A particle in a floor plan of 15 rectangles

· A B C ·
· · D E F
G H I J ·
K L · · ·
M N O · ·

The columns are 2, 1, 4, 2 and 4 wide, and the rows, from the top, 2, 1, 3, 4 and 2 high. Bound the lowest eigenvalue λ of the continuum −∇² in the lettered region, with ψ = 0 on its walls. Is the five-point finite-difference eigenvalue a bound here?

Bounds are rounded outwards (lower ones down, upper ones up). Gaps and percentages come from the printed bounds.

Enlarging the region lowers λ, so the enclosing 13×12 box gives λ ≥ π²(1/169 + 1/144) ≥ 0.1269. Rounding it into a disc of the same area 77 also lowers it (Faber–Krahn), so λ ≥ 2.4048²π/77 ≥ 0.2359. Along a wall-to-wall chord of length ℓ, the kinetic energy is at least π²/ℓ² per unit probability. Summed over the axis-parallel chords through a point, 1/ℓ² is 1/81 + 1/81 = 2/81 in G and H; 1/81 + 1/49 = 130/3969 in M and N; 1/100 + 1/36 = 17/450 in D and E; 1/81 + 1/36 = 13/324 in I and J; 1/49 + 1/36 = 85/1764 in B and C; 1/81 + 1/9 = 10/81 in K and L; and no less in A, F and O. So λ ≥ 2π²/81 ≥ 0.2436.

The inscribed 6×6 rectangle BCDEIJ gives λ ≤ π²/18 ≤ 0.5484. A better trial state mixes the normalized ground states of two rectangles, each extended by zero: u₁ on BCDEIJ (6×6, level 0.5484) and u₂ on GHIJ (9×3, level 1.219). Where they overlap, (∫uᵢuⱼ, ∫∇uᵢ·∇uⱼ) is (0.486, 0.193) for u₁u₂. These are rounded to the safe side, and ψ = 10u₁ + u₂ has ∫ψ² ≥ 110.72 and ∫|∇ψ|² ≤ 59.919, so λ ≤ 0.5412.

Hersch's method gives each shared edge its own number p, and adds p∫ψ² over that edge to the energy on one side and −p∫ψ² on the other, which changes nothing in total. Each rectangle then separates into intervals with these Robin coefficients at their ends (∞ at walls), and λ is at least the lowest rectangle's level. The table gives each interval's two coefficients and its ground state, with rounded constants and coordinates measured within the rectangle, and adds up the exact levels, each rounded down.

rectangle | x ends: ground state | y ends: ground state | level ≥
A | (∞, −1.58): sinh(1.40x) | (∞, ∞): sin(πy/2) | −1.956 + 2.467 = 0.511
B | (1.58, 0.28): sin(0.459x + 0.28) | (−0.3, ∞): sin(0.526(2−y)) | 0.210 + 0.277 = 0.487
C | (−0.28, ∞): sin(0.550(2−x)) | (−0.37, ∞): sin(0.430(2−y)) | 0.302 + 0.185 = 0.487
D | (∞, 0.39): sin(0.547x) | (−0.08, 0.3): cos(0.427y + 0.19) | 0.299 + 0.182 = 0.481
E | (−0.39, 3.06): sin(0.225(2−x) + 0.073) | (0.1, 0.37): cos(0.661y − 0.15) | 0.050 + 0.436 = 0.486
F | (−3.06, ∞): sinh(3.06(4−x)) | (∞, ∞): sin(πy) | −9.364 + 9.869 = 0.505
G | (∞, −0.52): sinh(0.174x) | (0.48, ∞): sin(0.720(3−y)) | −0.031 + 0.517 = 0.486
H | (0.52, −0.51): sinh(0.504x + 2.1) | (1.34, ∞): sin(0.857(3−y)) | −0.255 + 0.735 = 0.480
I | (0.51, 0.3): cos(0.392x − 0.92) | (∞, 0.08): sin(0.570y) | 0.153 + 0.324 = 0.477
J | (−0.3, ∞): sin(0.526(2−x)) | (∞, −0.1): sin(0.451y) | 0.277 + 0.203 = 0.480
K | (∞, 0.09): sin(0.839x) | (0.94, −0.48): sinh(0.473y + 0.55) | 0.703 − 0.224 = 0.479
L | (−0.09, ∞): sin(1.51(1−x)) | (−0.76, −1.34): cosh(1.34y − 0.64) | 2.284 − 1.797 = 0.487
M | (∞, 0.92): sin(1.13x) | (∞, −0.94): sinh(0.888y) | 1.271 − 0.788 = 0.483
N | (−0.92, 1.41): sinh(0.836(1−x) + 0.68) | (∞, 0.76): sin(1.09y) | −0.699 + 1.187 = 0.488
O | (−1.41, ∞): sinh(1.41(4−x)) | (∞, ∞): sin(πy/2) | −1.988 + 2.467 = 0.479

Hence λ ≥ 0.477, set by I. Subdividing tightens this. Each row below uses the optimal p on its grid for the lower bound, and Rayleigh–Ritz with piecewise biquadratic functions for the upper one. Graded parts grow as 1:3:5:… from both ends.

parts per side | numbers p | functions | lower | upper | gap/upper | time
1 | 18 | 37 | 0.481 | 0.521 | 7.7% | 7 ms
2 equal | 96 | 193 | 0.495 | 0.515 | 3.9% | 20 ms
4 equal | 432 | 865 | 0.5032 | 0.5123 | 1.8% | 60 ms
8 equal | 1824 | 3649 | 0.5074 | 0.5115 | 0.80% | 0.2 s
8 graded | 1824 | 3649 | 0.5092 | 0.5112 | 0.39% | 0.4 s
16 graded | 7488 | 14977 | 0.51049 | 0.51104 | 0.11% | 0.9 s

The certificate's 0.477 closes 87% of the gap between the chords' 0.2436 and the upper bound 0.51104.

On a box, the five-point Laplacian always underestimates λ. On this region it gives, in floating point:

spacing | inner points | eigenvalue | verdict
1/2 | 249 | 0.51536 | too high
1/3 | 604 | 0.51415 | too high
1/4 | 1113 | 0.51337 | too high
1/6 | 2593 | 0.51252 | too high
1/8 | 4689 | 0.51209 | too high
1/12 | 10729 | 0.51167 | too high

So it is not a lower bound here.